Entropy of multiple bonds with restricted valence on the square lattice

Each edge of the infinite square lattice has a bond order from 0 to 2, and the four orders at a vertex must sum to 5, 6 or 8. All such assignments have weight 1. Bound κ = lim Z^(1/N), where Z sums these weights on a rectangle of N vertices, with the outgoing edges free. The entropy per vertex is ln κ.

Bounds are rounded outwards (lower ones down, upper ones up), and the gaps between them come from the printed numbers.

Let λₙ and μₙ be the growth factors of Z per row on an open strip and on a cylinder, with rows of n vertices. Building Z column by column instead uses a matrix S that is symmetric, because the weights are mirror symmetric. Rayleigh's principle for S, with half of a strip as trial vector, gives κ^(n−m) ≥ λₙ/λₘ for even m < n, and tr Sⁿ gives κⁿ ≤ μₙ for even n (Calkin–Wilf).

Each growth factor is the top eigenvalue of a transfer matrix T, in which a row stands for the n edges that lead to the next. Rows equivalent under spatial symmetry form one class. Entry (i, j) sums the weights of all rows of class j that can follow one of class i. Rows that are forbidden, or that nothing can follow, are left out.

With no vertices a row is one free edge, so λ₀ = 3.
Strip of 1, on 0, 1, 2: T = [0 1 3; 1 3 5; 3 5 6] has the characteristic factor x³ − 9x² − 17x + 3, so λ₁ ≈ 10.580.
Strip of 2, on 00, 01, 02, 11, 12, 22: T = [0 0 0 1 4 5; 0 1 2 2 7 6; 0 2 5 2 8 6; 1 4 4 5 12 9; 2 7 8 6 15 10; 5 12 12 9 20 12] maps (7, 11, 13, 20, 25, 34) to (290, 456, 531, 809, 1030, 1411), so 809/20 ≤ λ₂ ≤ 1411/34. Numerically, λ₂ ≈ 41.203.
Cylinder of 2, joined both ways round, on 00, 01, 02, 11, 12, 22: T = [0 0 0 1 2 3; 0 1 1 1 3 2; 0 1 3 0 3 1; 1 2 0 3 4 5; 1 3 3 2 6 3; 3 4 2 5 6 6] maps (16, 17, 13, 34, 33, 52) to (256, 267, 207, 544, 528, 822), so 267/17 ≤ μ₂ ≤ 528/33. Numerically, μ₂ ≈ 15.901.
Strip of 3, on 000, 001, 002, 010, 011, 012, 020, 021, 022, 101, 102, 111, 112, 121, 122, 202, 212, 222: T = [0 0 0 0 0 0 0 0 0 0 0 1 4 1 6 0 4 8; 0 0 0 0 1 2 0 1 3 0 0 2 6 3 12 0 4 10; 0 0 0 0 2 4 0 3 8 0 0 2 6 4 14 0 4 10; 0 0 0 0 0 0 0 0 0 1 4 1 6 0 2 4 8 5; 0 1 2 0 1 3 0 0 1 2 6 3 12 1 8 4 10 10; 0 2 4 0 3 8 0 1 5 2 6 4 14 3 14 4 10 12; 0 0 0 0 0 0 0 0 0 1 6 0 2 1 4 8 5 5; 0 1 3 0 0 1 0 1 2 3 12 1 8 2 8 10 10 9; 0 3 8 0 1 5 0 2 5 4 14 3 14 3 13 10 12 12; 0 0 0 1 4 4 1 6 8 0 0 4 8 8 20 0 4 12; 0 0 0 2 6 6 3 12 14 0 0 4 8 10 22 0 4 12; 1 4 4 1 6 8 0 2 6 4 8 8 20 5 20 4 12 16; 2 6 6 3 12 14 1 8 14 4 8 10 22 10 28 4 12 18; 1 6 8 0 2 6 1 4 6 8 20 5 20 5 18 12 16 16; 3 12 14 1 8 14 2 8 13 10 22 10 28 9 28 12 18 20; 0 0 0 4 8 8 8 20 20 0 0 4 8 12 24 0 4 12; 4 8 8 8 20 20 5 20 24 4 8 12 24 16 36 4 12 20; 8 20 20 5 20 24 5 18 24 12 24 16 36 16 40 12 20 24] maps (5, 8, 9, 5, 10, 14, 5, 10, 15, 12, 14, 19, 24, 21, 30, 16, 31, 41) to (768, 1232, 1446, 808, 1591, 2148, 773, 1625, 2385, 1938, 2253, 2949, 3840, 3304, 4692, 2608, 4897, 6486), so 2148/14 ≤ λ₃ ≤ 2608/16. Numerically, λ₃ ≈ 158.14.
Cylinder of 3, on 000, 001, 002, 011, 012, 022, 111, 112, 122, 222: T = [0 0 0 0 0 0 1 3 6 4; 0 0 0 1 2 2 1 4 6 3; 0 0 0 1 4 4 0 3 5 3; 0 1 1 2 4 2 2 6 8 4; 0 1 2 2 7 4 1 6 8 4; 0 2 4 2 8 6 2 6 10 4; 1 3 0 6 6 6 4 9 12 4; 1 4 3 6 12 6 3 11 12 6; 2 6 5 8 16 10 4 12 16 6; 4 9 9 12 24 12 4 18 18 8] maps (7, 8, 8, 12, 13, 15, 18, 22, 28, 37) to (400, 453, 441, 662, 721, 862, 1025, 1235, 1562, 2076), so 441/8 ≤ μ₃ ≤ 862/15. Numerically, μ₃ ≈ 56.036.

Each eigenvalue lies between a Rayleigh quotient and the largest ratio (Tv)ᵢ/vᵢ of a positive vector (Collatz–Wielandt), and what follows uses those enclosures unrounded, or the exact values. The table skips some odd n, takes the best m, and gives the least gap so far in ln κ over the entropy, Δ ≈ 1.35 per vertex.
n | m | κ ≥ | κ ≤ | gap/Δ | time
1 | 0 | 3.5266 | – | – | <0.01 s
2 | 0 | 3.7059 | 3.9877 | 5.4% | <0.01 s
3 | 2 | 3.8380 | – | 2.8% | <0.01 s
4 | 2 | 3.8427 | 3.8512 | 0.16% | <0.01 s
5 | 4 | 3.8461 | – | 0.098% | <0.01 s
6 | 4 | 3.84623 | 3.84663 | 0.0077% | 0.01 s
8 | 6 | 3.846314 | 3.846343 | 0.00056% | 0.08 s
10 | 8 | 3.8463164 | 3.8463189 | 4.8×10⁻⁵% | 1 s
12 | 10 | 3.84631647 | 3.84631671 | 4.6×10⁻⁶% | 15 s

Parity matters here: λ₂/λ₁ = 3.894 exceeds κ and μ₃^(1/3) = 3.827 is below κ.

Altogether 1.347115929 ≤ ln κ ≤ 1.347115992. With activities exp(∓0.001/2) for state 2, μ₁₂ gives κ ≤ 3.84427044 and κ ≤ 3.84836433. By convexity, with κ ≥ 3.84631647, its share ρ of the edges obeys 0.53208 ≤ ρ ≤ 0.53228.